Replacing an exponential by a rational function for a Yukawa well in three dimensions

(a) A particle in three dimensions has H = −∇² + V with V = −4/r − 20e^(−r)/r (ħ²/2m = 1). E₀ is its lowest energy with angular momentum ℓ = 1. Enclose E₀ using only rational arithmetic for the lower bound.
(b) As in (a), with ℓ = 2.

Bounds are rounded outwards (lower ones down, upper ones up). Gaps and percentages come from the rounded numbers as printed.

(a) Writing ψ = rYf(r), with Y a spherical harmonic, makes f a radial function in 5 dimensions, with ∇²f = f″ + 4f′/r and weight r⁴.

For real W(r), integrating ‖f′ + Wf‖² by parts gives H = A†A + U, with A = d/dr + W and U = V + div W − W², where div W = W′ + 4W/r (it is enough to treat f that vanish near r = 0). As A†A ≥ 0, E₀ ≥ inf U, and a number lies under U if the difference can be written with no negative term. Cutting the series of e^r makes the well deeper, so V may be replaced by a rational function under it.

With V ≥ −4/r − 20/(r + r²) and W = (22r + 31)/(5(r + 1)),
  div W − W² = −2(242r³ + 462r² − 27r − 310)/(25r(r + 1)²)
  r(r + 1)²(U + 133/6) = 421r³/150 + 253r²/75 − 551r/150 + 4/5 = (r − 1/3)²(421r/150 + 373/90) + (11/10)(r − 5/9)² ≥ 0
so E₀ ≥ −133/6 > −22.167.

With V ≥ −4/r − 20/(r + r² + r³/2) and W = (27r + 37)/(6(r + 1)),
  div W − W² = −(729r³ + 1350r² − 107r − 888)/(36r(r + 1)²)
  r(r + 1)²(r² + 2r + 2)(U + 325/16) = r⁵/16 − 3r⁴/4 + 1967r³/144 + 683r²/72 − 583r/72 + 4/3 = (r − 1/3)²[(1/16)r(r − 17/3)² + 1609r/144 + 127/54] + 16(r − 1/4)² + r/162 + 35/486 ≥ 0
so E₀ ≥ −325/16 > −20.313.

Upper bound. With the true V, f = e^(−ar) has ⟨H⟩ = a² − 2a − 10a(2a/(2a + 1))⁴, least near a = 5.73. For a = 17/3, E₀ ≤ 289/9 − 34/3 − (170/3)(34/37)⁴ < −19.627.

So −20.313 ≤ E₀ ≤ −19.627, a gap of 2.1% of the kinetic energy (32.8). Numerically (uncertified) E₀ ≈ −19.6419. On the same scale the lower bounds −22.167 and −20.313 miss it by 7.7% and 2.0%, and the upper by 0.045%.

(b) Writing ψ = r²Yf(r), with Y a spherical harmonic, makes f a radial function in 7 dimensions, with ∇²f = f″ + 6f′/r and weight r⁶.

For real W(r), integrating ‖f′ + Wf‖² by parts gives H = A†A + U, with A = d/dr + W and U = V + div W − W², where div W = W′ + 6W/r (it is enough to treat f that vanish near r = 0).

With V ≥ −4/r − 20/(r + r²) and W = (4r + 9)/(2(r + 1)),
  div W − W² = −(16r³ + 24r² − 65r − 108)/(4r(r + 1)²)
  r(r + 1)²(U + 29/5) = 9r³/5 + 8r²/5 − 119r/20 + 3 = (r − 5/6)²(9r/5 + 108/25) + 7r²/25 ≥ 0
so E₀ ≥ −29/5 = −5.8.

With V ≥ −4/r − 20/(r + r² + r³/2) and W = (9r + 23)/(5(r + 1)),
  div W − W² = −(81r³ + 144r² − 361r − 690)/(25r(r + 1)²)
  r(r + 1)²(r² + 2r + 2)(U + 19/5) = 14r⁵/25 − 26r⁴/25 + 176r³/25 − 6r²/25 − 308r/25 + 36/5 = r(r − 1)²(14r²/25 + 2r/25 + 166/25) + (324/25)(r − 79/108)² + 239/900 ≥ 0
so E₀ ≥ −19/5 = −3.8.

Upper bound. With the true V, f = e^(−ar) has ⟨H⟩ = a² − 4a/3 − (20a/3)(2a/(2a + 1))⁶, least near a = 3.19. For a = 3, E₀ ≤ 9 − 4 − 20(6/7)⁶ < −2.93.

So −3.80 ≤ E₀ ≤ −2.93, a gap of 8.6% of the kinetic energy (10.1). Numerically (uncertified) E₀ ≈ −3.007. On the same scale the lower bounds −5.80 and −3.80 miss it by 28% and 7.9%, and the upper by 0.76%.